Tsirelson's bound for a Bell operator with 4 + 4 observables

Hermitian operators Aᵢ on one system and Bⱼ on another all square to 1. Let E₀ be the least mean of H over all such operators and all states. Does the bound for numbers ±1 still hold?
  (a) H = A₁(2B₁ + 2B₂ + 3B₃ + B₄) + A₂(2B₁ + B₄) + A₃(B₁ + 3B₄) + A₄(B₂ + 2B₃ − 2B₄)
  (b) H = A₁(2B₁ + B₂ + 2B₃ + B₄) + A₂(B₁ − B₄) + A₃(B₁ + 2B₄) + A₄(B₂ − B₃ − 2B₄)
  (c) H = A₁(B₁ + 2B₂ + B₃ + B₄) + A₂(B₁ − 2B₄) + A₃(B₁ − B₄) + A₄(B₂ − B₃ − B₄)

Bounds are rounded outwards (lower ones down, upper ones up). Percentages come from the rounded numbers as printed.

(a) Write H = Σ AᵢCᵢ. With numbers ±1, the best A's give −Σ|Cᵢ|, and B₁ = 1 loses nothing. The signs of the B's give Σ|Cᵢ| = 16 for ++++, 14 for +++−, 12 for ++−+, 4 for ++−−, 12 for +−++, 8 for +−+−, 14 for +−−+, 8 for +−−−. So classically H ≥ −16.

For operators, with braces for anticommutators,
  C₁² = 18 + 4{B₁, B₂} + 6{B₁, B₃} + 2{B₁, B₄} + 6{B₂, B₃} + 2{B₂, B₄} + 3{B₃, B₄}
  C₂² = 5 + 2{B₁, B₄}
  C₃² = 10 + 3{B₁, B₄}
  C₄² = 9 + 2{B₂, B₃} − 2{B₂, B₄} − 4{B₃, B₄}
Weights are chosen roughly in proportion to 1/√⟨Cᵢ²⟩ at a numerical minimum of ⟨H⟩. The anticommutators cancel or fit into squares: W = C₁² + 2C₂² + 2C₃² + 2C₄² = 66 + 4{B₁, B₂} + 6{B₁, B₃} + 12{B₁, B₄} + 10{B₂, B₃} − 2{B₂, B₄} − 5{B₃, B₄} = 118 − [(1/3)(−2B₁ + 6B₂ − 5B₃ + B₄)² + (2/39)(−17B₁ + 10B₃ + 13B₄)² + (1/91)(−8B₁ + 7B₃)² + (1/7)B₁²] ≤ 118. As ⟨AᵢCᵢ⟩² ≤ ⟨Cᵢ²⟩, Cauchy–Schwarz gives ⟨H⟩² ≤ (1 + 1/2 + 1/2 + 1/2)·118 = 295, and E₀ ≥ −√295 ≥ −17.1756.

In a singlet, spin components along unit vectors a and b have the mean product −a·b, so an Aᵢ along Cᵢ gives minus its length. With Pauli matrices Z and X, take B₁ = Z, B₂ = (3/5)Z + (4/5)X, B₃ = (3/5)Z + (4/5)X, B₄ = (4/5)Z − (3/5)X. Then
  C₁ = (29/5)Z + (17/5)X, of length √1130/5
  C₂ = (14/5)Z − (3/5)X, of length √205/5
  C₃ = (17/5)Z − (9/5)X, of length √370/5
  C₄ = (1/5)Z + (18/5)X, of length √13
and ⟨H⟩ ≤ −17.0392, which breaks the classical bound.

Hence −17.1756 ≤ E₀ ≤ −17.0392, a gap of 13% of the trial state's violation of the classical bound (17.0392 − 16 = 1.0392).

(b) The signs of the B's give Σ|Cᵢ| = 11 for ++++, 9 for +++−, 5 for ++−+, 7 for ++−−, 11 for +−++, 5 for +−+−, 5 for +−−+, 7 for +−−−. So classically H ≥ −11.

For operators,
  C₁² = 10 + 2{B₁, B₂} + 4{B₁, B₃} + 2{B₁, B₄} + 2{B₂, B₃} + {B₂, B₄} + 2{B₃, B₄}
  C₂² = 2 − {B₁, B₄}
  C₃² = 5 + 2{B₁, B₄}
  C₄² = 6 − {B₂, B₃} − 2{B₂, B₄} + 2{B₃, B₄}
Then W = C₁² + 6C₂² + 2C₃² + 2C₄² = 44 + 2{B₁, B₂} + 4{B₁, B₃} − 3{B₂, B₄} + 6{B₃, B₄} = 68 − [(2B₁ − B₂ − 2B₃)² + (1/2)(2B₂ − 2B₃ + 3B₄)² + 3(B₃ − B₄)² + (1/2)B₄²] ≤ 68. So ⟨H⟩² ≤ (1 + 1/6 + 1/2 + 1/2)·68 = 442/3, and E₀ ≥ −12.1381.

Take B₁ = Z, B₂ = (3/5)Z + (4/5)X, B₃ = (4/5)Z − (3/5)X, B₄ = (3/5)Z − (4/5)X. Then
  C₁ = (24/5)Z − (6/5)X, of length 6√17/5
  C₂ = (2/5)Z + (4/5)X, of length 2√5/5
  C₃ = (11/5)Z − (8/5)X, of length √185/5
  C₄ = −(7/5)Z + 3X, of length √274/5
and ⟨H⟩ ≤ −11.8730, which breaks the classical bound.

Hence −12.1381 ≤ E₀ ≤ −11.8730, a gap of 30% of the trial state's violation of the classical bound (11.873 − 11 = 0.873).

(c) The signs of the B's give Σ|Cᵢ| = 7 for ++++, 9 for +++−, 5 for ++−+, 9 for ++−−, 5 for +−++, 7 for +−+−, 3 for +−−+, 9 for +−−−. So classically H ≥ −9.

For operators,
  C₁² = 7 + 2{B₁, B₂} + {B₁, B₃} + {B₁, B₄} + 2{B₂, B₃} + 2{B₂, B₄} + {B₃, B₄}
  C₂² = 5 − 2{B₁, B₄}
  C₃² = 2 − {B₁, B₄}
  C₄² = 3 − {B₂, B₃} − {B₂, B₄} + {B₃, B₄}
Then W = 3C₁² + 3C₂² + 5C₃² + 4C₄² = 58 + 6{B₁, B₂} + 3{B₁, B₃} − 8{B₁, B₄} + 2{B₂, B₃} + 2{B₂, B₄} + 7{B₃, B₄} = 91 − [(2/3)(−3B₁ + 3B₂ − B₃ − B₄)² + (1/4)(4B₁ − 5B₃ + 6B₄)² + (1/12)(B₃ − 2B₄)²] ≤ 91. So ⟨H⟩² ≤ (1/3 + 1/3 + 1/5 + 1/4)·91 = 6097/60, and E₀ ≥ −10.0806.

Take B₁ = Z, B₂ = (4/5)Z + (3/5)X, B₃ = −(5/13)Z + (12/13)X, B₄ = −(4/5)Z + (3/5)X. Then
  C₁ = (92/65)Z + (177/65)X, of length √39793/65
  C₂ = (13/5)Z − (6/5)X, of length √205/5
  C₃ = (9/5)Z − (3/5)X, of length 3√10/5
  C₄ = (129/65)Z − (12/13)X, of length 3√2249/65
and ⟨H⟩ ≤ −10.0186, which breaks the classical bound.

Hence −10.0806 ≤ E₀ ≤ −10.0186, a gap of 6.1% of the trial state's violation of the classical bound (10.0186 − 9 = 1.0186).